Positive operators on three qubits: is AB + BA ≥ 0?

X, Y, Z are Pauli matrices, and a string is a product of them. Show that A and B are nonnegative, and decide whether AB + BA ≥ 0, as it would be for numbers.
  (a) A = 3 − Z₁Z₂ + Z₁X₃ + X₂X₃; B = 4 − 3Z₁Z₂ − X₂Z₃
  (b) A = 11 − 4Z₁Z₂ + 4Z₁X₃ + 4X₂X₃; B = 4 − 3Z₁Z₂ − X₂Z₃
  (c) A = 5 + 2Z₁Z₂ − 2Z₁X₃ − X₂X₃; B = 5 − Z₁Z₂ + 4X₂Z₃
  (d) A = 4 + 2Z₁Z₂ + Z₁X₃ − 2X₂X₃; B = 6 + 4Z₁Z₂ − 3X₂Z₃

Bounds are rounded outwards (lower ones down, upper ones up).

(a) A sum Σ aP of mutually anticommuting strings squares to Σ a², so it is at least −√(Σ a²). Splitting the terms into such groups,
  −Z₁Z₂ + X₂X₃ ≥ −√(1 + 1) = −√2
  Z₁X₃ ≥ −1
and A ≥ 2 − √2 ≥ 0.58. Likewise
  −3Z₁Z₂ − X₂Z₃ ≥ −√(9 + 1) = −√10
and B ≥ 4 − √10 ≥ 0.83. If A and B commuted, that would settle it. But AB − BA = 2iZ₁Y₂Z₃ + 2iZ₁X₂Y₃ + 6iZ₁Y₂X₃ + 2iY₃.

Anticommuting pairs drop out of the symmetric product: AB + BA = 30 − 26Z₁Z₂ − 6Z₂X₃ + 8Z₁X₃ + 8X₂X₃ − 6X₂Z₃. The question is whether M = AB + BA = 30 + 2H is nonnegative, where H = −13Z₁Z₂ − 3Z₂X₃ + 4Z₁X₃ + 4X₂X₃ − 3X₂Z₃.

Take the state (unnormalized, with Z = 1 on ↑):
  |↓↑↑⟩ + 2|↓↑↓⟩ − 6|↓↓↑⟩ − 7|↓↓↓⟩ on sites 1, 2 and 3, with ⟨Z₁Z₂⟩ = 8/9, ⟨Z₁X₃⟩ = −44/45, ⟨X₂X₃⟩ = −19/45, ⟨X₂Z₃⟩ = 8/45, ⟨Z₂X₃⟩ = −8/9
This gives ⟨H⟩ = −13·(8/9) − 3·(−8/9) + 4·(−44/45) + 4·(−19/45) − 3·(8/45) = −676/45 ≤ −15.0222. Then ⟨M⟩ = 30 + 2·(−676/45) = −2/45 ≤ −0.0444, so the inequality is false. M's least eigenvalue (uncertified) is about −0.083.

(b) Grouping the terms,
  −4Z₁Z₂ + 4X₂X₃ ≥ −√(16 + 16) = −4√2
  4Z₁X₃ ≥ −4
and A ≥ 7 − 4√2 ≥ 1.34. Likewise
  −3Z₁Z₂ − X₂Z₃ ≥ −√(9 + 1) = −√10
and B ≥ 4 − √10 ≥ 0.83. But AB − BA = 8iZ₁Y₂Z₃ + 8iZ₁X₂Y₃ + 24iZ₁Y₂X₃ + 8iY₃.

Now AB + BA = 112 − 98Z₁Z₂ − 24Z₂X₃ + 32Z₁X₃ + 32X₂X₃ − 22X₂Z₃. The question is whether M = AB + BA = 112 + 2H is nonnegative, where H = −49Z₁Z₂ − 12Z₂X₃ + 16Z₁X₃ + 16X₂X₃ − 11X₂Z₃.

Take the state:
  |↓↑↑⟩ + 2|↓↑↓⟩ − 6|↓↓↑⟩ − 7|↓↓↓⟩ on sites 1, 2 and 3, with ⟨Z₁Z₂⟩ = 8/9, ⟨Z₁X₃⟩ = −44/45, ⟨X₂X₃⟩ = −19/45, ⟨X₂Z₃⟩ = 8/45, ⟨Z₂X₃⟩ = −8/9
This gives ⟨H⟩ = −49·(8/9) − 12·(−8/9) + 16·(−44/45) + 16·(−19/45) − 11·(8/45) = −2576/45 ≤ −57.2444. Then ⟨M⟩ = 112 + 2·(−2576/45) = −112/45 ≤ −2.4888, so the inequality is false. M's least eigenvalue is about −2.543.

(c) Grouping the terms,
  2Z₁Z₂ − X₂X₃ ≥ −√(4 + 1) = −√5
  −2Z₁X₃ ≥ −2
and A ≥ 3 − √5 ≥ 0.76. Likewise
  −Z₁Z₂ + 4X₂Z₃ ≥ −√(1 + 16) = −√17
and B ≥ 5 − √17 ≥ 0.87. But AB − BA = 16iZ₁Y₂Z₃ + 16iZ₁X₂Y₃ − 2iZ₁Y₂X₃ + 8iY₃.

Now AB + BA = 46 + 10Z₁Z₂ + 4Z₂X₃ − 20Z₁X₃ − 10X₂X₃ + 40X₂Z₃. The question is whether M = AB + BA = 46 + 2H is nonnegative, where H = 5Z₁Z₂ + 2Z₂X₃ − 10Z₁X₃ − 5X₂X₃ + 20X₂Z₃.

Take these blocks side by side:
  |↓⟩ on site 1, with ⟨Z₁⟩ = −1
  6|↑↑⟩ − 5|↑↓⟩ − 4|↓↑⟩ − |↓↓⟩ on sites 2 and 3, with ⟨Z₂⟩ = 22/39, ⟨X₃⟩ = −2/3, ⟨X₂X₃⟩ = 14/39, ⟨X₂Z₃⟩ = −29/39, ⟨Z₂X₃⟩ = −34/39
A term's mean is the product of its parts' means in the blocks. This gives ⟨H⟩ = 5·(−1)·(22/39) + 2·(−34/39) − 10·(−1)·(−2/3) − 5·(14/39) + 20·(−29/39) = −1088/39 ≤ −27.8974. Then ⟨M⟩ = 46 + 2·(−1088/39) = −382/39 ≤ −9.7948, so the inequality is false. M's least eigenvalue is about −9.830.

(d) Grouping the terms,
  2Z₁Z₂ − 2X₂X₃ ≥ −√(4 + 4) = −2√2
  Z₁X₃ ≥ −1
and A ≥ 3 − 2√2 ≥ 0.17. Likewise
  4Z₁Z₂ − 3X₂Z₃ ≥ −√(16 + 9) = −5
and B ≥ 1. But AB − BA = −12iZ₁Y₂Z₃ + 6iZ₁X₂Y₃ + 16iZ₁Y₂X₃ − 12iY₃.

Now AB + BA = 64 + 56Z₁Z₂ + 8Z₂X₃ + 12Z₁X₃ − 24X₂X₃ − 24X₂Z₃. The question is whether M = AB + BA = 64 + 4H is nonnegative, where H = 14Z₁Z₂ + 2Z₂X₃ + 3Z₁X₃ − 6X₂X₃ − 6X₂Z₃.

Take the state:
  |↑↑↑⟩ − 2|↑↑↓⟩ − 4|↑↓↑⟩ + 6|↑↓↓⟩ on sites 1, 2 and 3, with ⟨Z₁Z₂⟩ = −47/57, ⟨Z₁X₃⟩ = −52/57, ⟨X₂X₃⟩ = 28/57, ⟨X₂Z₃⟩ = 16/57, ⟨Z₂X₃⟩ = 44/57
This gives ⟨H⟩ = 14·(−47/57) + 2·(44/57) + 3·(−52/57) − 6·(28/57) − 6·(16/57) = −330/19 ≤ −17.3684. Then ⟨M⟩ = 64 + 4·(−330/19) = −104/19 ≤ −5.4736, so the inequality is false. M's least eigenvalue is about −5.675.